Counting the levels of AlN¹⁹⁺ under −8 at R = 3

An electron in ℝ³ has H = −½Δ − 13/r_A − 7/r_B in atomic units, with A and B fixed 3 apart. How many states, not counting spin, lie below E = −8?

Intervals for energies are rounded outwards (lower ends down, upper ends up). The percentage comes from the printed numbers.

The united atom, of charge 20, has n < 5 there, or 1 + 4 + 9 + 16 = 30 states. The classical phase space holds 25.2. None of this is a proof.

With ξ = (r_A+r_B)/3, η = (r_B−r_A)/3 and axial angular momentum ±m, 2r_Ar_B(H + 8) splits into
X = −∂(ξ²−1)∂ + m²/(ξ²−1) + 36(ξ²−1) − 60ξ and Y = −∂(1−η²)∂ + m²/(1−η²) + 36(1−η²) − 18η.
Its positive prefactor keeps the number of negative directions, so each pair of eigenvalues with αᵢ + βⱼ < 0 is one level under −8, whose united-atom name has l = j+m and n = i+l+1. On Laguerre and Legendre series X and Y are diagonal plus squares. Dropping all squares gives αᵢ ≥ 12(2i+m+1) − m²/4 − 80 and βⱼ ≥ l(l+1) − 18. Keeping the squares among the first N and L coefficients raises these floors, and setting the other coefficients to zero gives ceilings. That brackets the number of levels at each m:
N | L | m=0 | m=1 | m=2 | m≥3 | states | time
0 | 0 | 0–27 | 0–19 | 0–12 | 0–9 | 0–107 | 1 ms
2 | 3 | 5–23 | 4–14 | 1–6 | 0–3 | 15–69 | 10 ms
3 | 5 | 9–18 | 4–10 | 1–3 | 0–1 | 19–46 | 20 ms
4 | 7 | 9–13 | 5 | 1–2 | 0 | 21–27 | 20 ms
5 | 9 | 10–11 | 5 | 1 | 0 | 22–23 | 20 ms
6 | 12 | 10 | 5 | 1 | 0 | 22 | 40 ms

Here are the eigenvalues, each certified to a unit in its last place, and the last β with which each α has a negative sum. All of them grow with m, so the first empty m ends the list.
m = 0: α = −52.89, −34.71, −11.76, 14.83, …; β = −5.51, 17.46, 27.09, 34.89, 41.52, 50.30, 61.66, …. −52.89 pairs up to 50.30 (1sσ to 6hσ); −34.71 pairs up to 27.09 (2sσ to 4dσ); −11.76 pairs up to −5.51 (3sσ).
m = 1: α = −45.2, −24.3, 0.6, …; β = 7.0, 27.7, 35.6, 42.1, 50.7, …. −45.2 pairs up to 42.1 (2pπ to 5gπ); −24.3 pairs up to 7.0 (3pπ).
m = 2: α = −37.1, −13.8, …; β = 19.6, 37.6, …. −37.1 pairs up to 19.6 (3dδ).
m = 3: α = −28.6, …; β = 32.3, …. No sum is negative.
That makes exactly 10 + 2×(5 + 1) = 22 states.

Compared with the united atom, 5gπ, 5gσ and 6hσ have sunk below −8 while 4sσ, 4pσ, 4pπ, 4dπ, 4dδ, 4fδ and 4fφ have risen above −8. The last level in is 5gπ, in [−8.555, −8.554], and the first out is 5fσ, in [−7.974, −7.973]. Phase space was 15% too high.

At R = 1.5, X's last terms become 9(ξ²−1) − 30ξ, and Y's 9(1−η²) − 9η.
m = 0: α = −30.5, −22.8, −11.2, 3.6, …; β = −2.5, 8.4, 12.0, 17.3, 25.0, 34.9, …. −30.5 pairs up to 25.0 (1sσ to 5gσ); −22.8 pairs up to 17.3 (2sσ to 5fσ); −11.2 pairs up to 8.4 (3sσ, 4pσ).
m = 1: α = −28.7, −18.1, −4.7, 11.5, …; β = 4.1, 12.6, 17.6, 25.2, 35.0, …. −28.7 pairs up to 25.2 (2pπ to 5gπ); −18.1 pairs up to 17.6 (3pπ to 5fπ); −4.7 pairs up to 4.1 (4pπ).
m = 2: α = −26.1, −13.5, 1.6, …; β = 10.9, 18.4, 25.7, 35.3, …. −26.1 pairs up to 25.7 (3dδ to 5gδ); −13.5 pairs up to 10.9 (4dδ).
m = 3: α = −23.2, −8.8, …; β = 18.4, 26.5, …. −23.2 pairs up to 18.4 (4fφ).
m = 4: α = −20.0, …; β = 27.2, …. No sum is negative.
That makes exactly 11 + 2×(8 + 4 + 1) = 37 states. From R = 3, the list gains 4fφ, 4fδ, 4dδ, 4dπ, 4pπ, 4pσ, 5gδ, 5fπ and 5fσ but loses 6hσ.

At R = 6, X's last terms become 144(ξ²−1) − 120ξ, and Y's 144(1−η²) − 36η.
m = 0: α = −100.4, −58.4, −11.9, 38.4, …; β = −11.5, 35.5, 57.3, 78.0, 97.3, 115.0, …. −100.4 pairs up to 97.3 (1sσ to 5gσ); −58.4 pairs up to 57.3 (2sσ to 4dσ); −11.9 pairs up to −11.5 (3sσ).
m = 1: α = −80.5, −36.2, 12.3, …; β = 13.0, 57.9, 78.5, 97.8, …. −80.5 pairs up to 78.5 (2pπ to 4fπ); −36.2 pairs up to 13.0 (3pπ).
m = 2: α = −60.5, −14.0, …; β = 37.6, 80.2, …. −60.5 pairs up to 37.6 (3dδ).
m = 3: α = −40.3, …; β = 62.1, …. No sum is negative.
That makes exactly 9 + 2×(4 + 1) = 19 states. From R = 3, the list loses 5gπ and 6hσ.